Three-index conditions on a few orbitals: ClCO⁺, (10e, 9o)

The model geometry is linear, with these bond lengths in Å: C–O 1.12; C–Cl 1.56. H is the Coulomb Hamiltonian of 10 electrons in the 9 natural orbitals of a ¹A₁ CASSCF/cc-pVDZ solution, with 10 inner orbitals (6 a₁, 2 b₁, 2 b₂) kept full. This finite model is defined by its integrals in double precision, and its lower bounds say nothing about the continuum.

Orbitals (C2v labels; main atomic weights):
1 (a₁): σ on O; O 2s 82%
2 (a₁): σ(C–Cl); Cl 3p 49%, C 2s 27%
3 (a₁): σ(C–O); O 2p 68%, C 2p 18%
4 (b₁), 5 (b₂): π(C–O); O 2p 69%, C 2p 29%
6 (b₁), 7 (b₂): π*(C–O, C–Cl); C 2p 59%, O 2p 28%
8 (a₁): σ*(C–O, C–Cl); C 2s 47%, O 2p 16%, non-valence 10%
9 (a₁): σ*(C–O, C–Cl); C 2p 40%, Cl 3p 32%

The determinant Φ with occupations |222220000⟩ lies at −571.8892 hartree. E is H's lowest singlet eigenvalue, in millihartree (mEh) from there, and −E will be called the correlation energy. On which orbitals must T1 and T2′ be imposed to mend the DQG lower bound?

Energy bounds are rounded outwards (lower ones down, upper ones up). The gaps and percentages that follow come from the printed numbers.

⟨H⟩ is linear in the one- and two-electron density matrices (the moments), so its minimum under conditions that every state obeys is a lower bound, here certified in interval arithmetic. The minimizing moments are called the optimum. With annihilators a, occupations n = a†a and their total N, ⟨B†B⟩ ≥ 0 for any linear combination B of monomials aa (D), a†a† (Q) or a†a (G). For aaa (T1) or a†aa (T2), the three-electron terms cancel in ⟨B†B + BB†⟩ ≥ 0. T2′ is ⟨B†B + CC†⟩ ≥ 0, where C is of type a†aa and B adds single annihilators to it. The moments are spin-invariant, and obey the sum rules ⟨X(N − 10)⟩ = ⟨XS_z⟩ = 0 for X = 1 or a†a.

Full CI (1,436 ¹A₁ functions) gives a state Ψ with the leading weights |222220000⟩ 0.931, |222111100⟩ 0.016, |222022000⟩ 0.011, |222200200⟩ 0.011, |221121010⟩ 0.0061, |221210110⟩ 0.0061 and occupations 1.997, 1.984, 1.978, 1.949, 1.949, 0.053, 0.053, 0.025, 0.013. Ψ proves E ≤ −159.498 and is numerically exact, so a lower bound's gap to that is its own slack. DQG gives E ≥ −174.97 in 0.8 s, a gap of 15.472 mEh, or 9.7% of the correlation energy.

Restricted to k orbitals, T1 and T2′ are matrices with one row for each operator, or k(2k² − k + 1) spin-adapted rows. The DQG optimum, with (uncertified) occupations 1.995, 1.979, 1.974, 1.942, 1.942, 0.061, 0.061, 0.029, 0.017, violates them by over 10⁻⁵ on 11 of the 36 pairs, 66 of the 84 triples and 122 of the 126 quadruples of orbitals. An eigenvalue is the least value of a condition's mean square over B with coefficients of norm 1. Each line below adds the conditions on one of the most violated sets to DQG, or on all sets of a size at once, as separate matrices.
orbitals | rows | lowest eigenvalue | E ≥ | DQG gap closed
{8,9} | 14 | −0.0013 | −174.92 | 0.3%
{2,8} | 14 | −0.00093 | −174.91 | 0.4%
{2,3,9} | 48 | −0.0034 | −174.56 | 2.6%
{3,8,9} | 48 | −0.0022 | −174.81 | 1.0%
{2,3,6} | 48 | −0.0015 | −174.91 | 0.4%
{2,3,8,9} | 116 | −0.0045 | −172.46 | 16%
{2,3,4,9} | 116 | −0.0037 | −174.49 | 3.1%
{2,3,5,9} | 116 | −0.0037 | −174.49 | 3.1%
{2,3,6,9} | 116 | −0.0036 | −174.47 | 3.2%
all pairs | 504 | – | −174.73 | 1.6%
all triples | 4032 | – | −173.97 | 6.5%

Now grow the best of those quadruples, 2 [σ(C–Cl)], 3 [σ(C–O)] and 8, 9 [σ*(C–O, C–Cl)], by adding each time the orbital that exposes the lowest eigenvalue. The DQG optimum violates T1 on the set. Take B₁ = a₉↑a₈↑a₂↑ and B₂ = a₉↑a₈↑a₃↑ (braces are anticommutators).
rounded mean of | Ψ | DQG
{B₁†, B₁} = n₂↑n₈↑n₉↑ + (1−n₂↑)(1−n₈↑)(1−n₉↑) = 1 − n₂↑ − n₈↑ − n₉↑ + n₂↑n₈↑ + n₂↑n₉↑ + n₈↑n₉↑ | 0.0010 | 0.0012
{B₂†, B₂} = n₃↑n₈↑n₉↑ + (1−n₃↑)(1−n₈↑)(1−n₉↑) | 0.0013 | 0.0007
{B₁†, B₂} = [n₈↑n₉↑ − (1−n₈↑)(1−n₉↑)]a†₂↑a₃↑ = −(1 − n₈↑ − n₉↑)a†₂↑a₃↑ | −0.0009 | −0.0025
In the last column the cross term's size exceeds the Cauchy–Schwarz limit √(0.0012×0.0007) = 0.0009. For B = B₁ + B₂, ⟨B†B + BB†⟩ = 0.0012 + 0.0007 − 2×0.0025 = −0.0031, against 0.0005 in Ψ.
The DQG optimum violates T2′ on the set. Take B₁ = a†₉↓a₉↑a₂↑ and B₂ = a†₂↓a₃↑a₂↑.
rounded mean of | Ψ | DQG
{B₁†, B₁} = n₂↑n₉↑(1−n₉↓) + (1−n₂↑)(1−n₉↑)n₉↓ = n₉↓ + n₂↑n₉↑ − n₂↑n₉↓ − n₉↑n₉↓ | 0.0028 | 0.0026
{B₂†, B₂} = n₂↑(1−n₂↓)n₃↑ + (1−n₂↑)n₂↓(1−n₃↑) | 0.0013 | −0.0001
{B₁†, B₂} = [n₂↑ + (1−n₂↑)]a†₂↓a†₉↑a₉↓a₃↑ = a†₂↓a†₉↑a₉↓a₃↑ | −0.0009 | −0.0019
The last column's −0.0001 for B₂ is already impossible, and the cross term makes it worse. For B = B₁ + 2B₂, ⟨B†B + BB†⟩ = 0.0026 − 4×0.0001 − 4×0.0019 = −0.0054, against 0.0044 in Ψ. With 116 rows on {2,3,8,9} (0.9 s), E ≥ −172.46: 16% of the DQG gap is closed.

Adding orbital 1, 4, 5, 6 or 7 would expose an eigenvalue of −0.0028, −0.0024, −0.0024, −0.0024 or −0.0024, so 1 [σ on O] is next. The previous optimum violates T1 on the enlarged set. Take B₁ = a₈↑a₂↑a₁↑, B₂ = a₉↑a₂↑a₁↑ and B₃ = a₉↑a₃↑a₂↑.
rounded mean of | Ψ | optimum
{B₁†, B₁} = n₁↑n₂↑n₈↑ + (1−n₁↑)(1−n₂↑)(1−n₈↑) = 1 − n₁↑ − n₂↑ − n₈↑ + n₁↑n₂↑ + n₁↑n₈↑ + n₂↑n₈↑ | 0.00982 | 0.00989
{B₂†, B₂} = n₁↑n₂↑n₉↑ + (1−n₁↑)(1−n₂↑)(1−n₉↑) | 0.00160 | 0.00171
{B₃†, B₃} = n₂↑n₃↑n₉↑ + (1−n₂↑)(1−n₃↑)(1−n₉↑) | 0.00046 | 0.00038
{B₁†, B₂} = [n₁↑n₂↑ − (1−n₁↑)(1−n₂↑)]a†₈↑a₉↑ = −(1 − n₁↑ − n₂↑)a†₈↑a₉↑ | −0.00300 | −0.00298
{B₁†, B₃} = −[n₂↑ + (1−n₂↑)]a†₁↑a†₈↑a₉↑a₃↑ = −a†₁↑a†₈↑a₉↑a₃↑ | 0.00098 | 0.00166
{B₂†, B₃} = −[n₂↑n₉↑ − (1−n₂↑)(1−n₉↑)]a†₁↑a₃↑ = (1 − n₂↑ − n₉↑)a†₁↑a₃↑ | −0.00025 | 0.00016
For B = B₁ + 2B₂ − 3B₃, the last column gives ⟨B†B + BB†⟩ = 0.00989 + 4×0.00171 + 9×0.00038 − 4×0.00298 − 6×0.00166 − 12×0.00016 = −0.00365, against 0.00548 in Ψ.
The previous optimum violates T2′ on the enlarged set. Take B₁ = n₁↑a₈↑, B₂ = n₁↓a₈↑ and B₃ = a†₁↓a₈↓a₁↑.
rounded mean of | Ψ | optimum
{B₁†, B₁} = n₁↑n₈↑ + n₁↑(1−n₈↑) = n₁↑ | 0.99832 | 0.99714
{B₂†, B₂} = n₁↓n₈↑ + n₁↓(1−n₈↑) | 0.99832 | 0.99714
{B₃†, B₃} = n₁↑(1−n₁↓)n₈↓ + (1−n₁↑)n₁↓(1−n₈↓) | 0.00059 | −0.00021
{B₁†, B₂} = n₁↑n₁↓n₈↑ + n₁↑n₁↓(1−n₈↑) = n₁↑n₁↓ | 0.99767 | 0.99682
{B₁†, B₃} = −a†₁↓a₈↓a₁↑a†₁↑a†₈↑a₁↑ = a†₁↓a†₈↑a₈↓a₁↑ | 0.00007 | 0.00053
{B₂†, B₃} = −a†₁↓a†₈↑a₁↓a†₁↓a₈↓a₁↑ = −a†₁↓a†₈↑a₈↓a₁↑ | −0.00007 | −0.00053
The last column's −0.00021 for B₃ is already impossible, and the cross terms make it worse. For B = B₁ − B₂ − B₃, ⟨B†B + BB†⟩ = 0.99714 + 0.99714 − 0.00021 − 2×0.99682 − 2×0.00053 − 2×0.00053 = −0.00169, against 0.00161 in Ψ. With 230 rows on {1,2,3,8,9} (1.5 s), E ≥ −170.36: 30% of the DQG gap is closed.

Adding orbital 4, 5, 6 or 7 would expose an eigenvalue of −0.0023, −0.0023, −0.0025 or −0.0025, so 6 [π*(C–O, C–Cl)] is next. The previous optimum violates T1 on the enlarged set. Take B₁ = a₈↑a₆↓a₂↑ and B₂ = a₉↑a₆↓a₂↑.
rounded mean of | Ψ | optimum
{B₁†, B₁} = n₂↑n₆↓n₈↑ + (1−n₂↑)(1−n₆↓)(1−n₈↑) = 1 − n₂↑ − n₆↓ − n₈↑ + n₂↑n₆↓ + n₂↑n₈↑ + n₆↓n₈↑ | 0.0081 | 0.0061
{B₂†, B₂} = n₂↑n₆↓n₉↑ + (1−n₂↑)(1−n₆↓)(1−n₉↑) | 0.0032 | 0.0000
{B₁†, B₂} = [n₂↑n₆↓ − (1−n₂↑)(1−n₆↓)]a†₈↑a₉↑ = −(1 − n₂↑ − n₆↓)a†₈↑a₉↑ | −0.0037 | −0.0036
In the last column B₂ has a mean square of about zero, which by Cauchy–Schwarz leaves no room for such a cross term. For B = B₁ + 2B₂, ⟨B†B + BB†⟩ = 0.0061 + 4×0.0000 − 4×0.0036 = −0.0083, against 0.0061 in Ψ.
The previous optimum violates T2′ on the enlarged set. Take B₁ = a†₂↓a₈↑a₆↑, B₂ = a†₈↓a₆↑a₃↑, B₃ = a†₆↓a₉↑a₃↑ and B₄ = a†₆↓a₈↑a₃↑, with {B₁†, B₃} = 0.
rounded mean of | Ψ | optimum
{B₁†, B₁} = (1−n₂↓)n₆↑n₈↑ + n₂↓(1−n₆↑)(1−n₈↑) = n₂↓ − n₂↓n₆↑ − n₂↓n₈↑ + n₆↑n₈↑ | 0.95784 | 0.96022
{B₂†, B₂} = n₃↑n₆↑(1−n₈↓) + (1−n₃↑)(1−n₆↑)n₈↓ | 0.02387 | 0.02554
{B₃†, B₃} = n₃↑(1−n₆↓)n₉↑ + (1−n₃↑)n₆↓(1−n₉↑) | 0.00746 | 0.00784
{B₄†, B₄} = n₃↑(1−n₆↓)n₈↑ + (1−n₃↑)n₆↓(1−n₈↑) | 0.00386 | 0.00208
{B₁†, B₂} = −[n₆↑ + (1−n₆↑)]a†₈↑a†₈↓a₃↑a₂↓ = −a†₈↑a†₈↓a₃↑a₂↓ | 0.00045 | −0.00657
{B₁†, B₄} = [n₈↑ + (1−n₈↑)]a†₆↑a†₆↓a₃↑a₂↓ = a†₆↑a†₆↓a₃↑a₂↓ | −0.00934 | −0.01983
{B₂†, B₃} = [n₃↑ + (1−n₃↑)]a†₆↑a†₆↓a₉↑a₈↓ = a†₆↑a†₆↓a₉↑a₈↓ | 0.00027 | 0.00055
{B₂†, B₄} = −[n₃↑ + (1−n₃↑)]a†₆↑a†₆↓a₈↓a₈↑ = −a†₆↑a†₆↓a₈↓a₈↑ | −0.00287 | −0.00352
{B₃†, B₄} = [n₃↑(1−n₆↓) − (1−n₃↑)n₆↓]a†₉↑a₈↑ = (n₃↑ − n₆↓)a†₉↑a₈↑ | 0.00353 | 0.00356
For B = B₁ + 4B₂ − 12B₃ + 28B₄, the last column gives ⟨B†B + BB†⟩ = 0.96022 + 16×0.02554 + 144×0.00784 + 784×0.00208 − 8×0.00657 − 56×0.01983 − 96×0.00055 − 224×0.00352 − 672×0.00356 = −0.26810, against 1.87984 in Ψ. With 402 rows on {1,2,3,6,8,9} (2.0 s), E ≥ −170.10: 31% of the DQG gap is closed.

Adding orbital 4, 5 or 7 would expose an eigenvalue of −0.0044, −0.0034 or −0.0036, so 4 [π(C–O)] is next. With 644 rows on {1,2,3,4,6,8,9} (4.1 s), E ≥ −167.60: 48% of the DQG gap is closed.

Adding orbital 5 or 7 would expose an eigenvalue of −0.0035 or −0.0035, so 7 [π*(C–O, C–Cl)] is next. With 968 rows on {1,2,3,4,6,7,8,9} (5.7 s), E ≥ −166.42: 55% of the DQG gap is closed.

Orbital 5 [π(C–O)] comes last. With 1,386 rows on {1,2,3,4,5,6,7,8,9} (9.7 s), E ≥ −160.378: 94% of the DQG gap is closed, and 0.880 mEh (0.55% of the correlation energy) is left.

So 7 of the 9 orbitals, with 46% of the rows, bring 51% of what all 9 gain.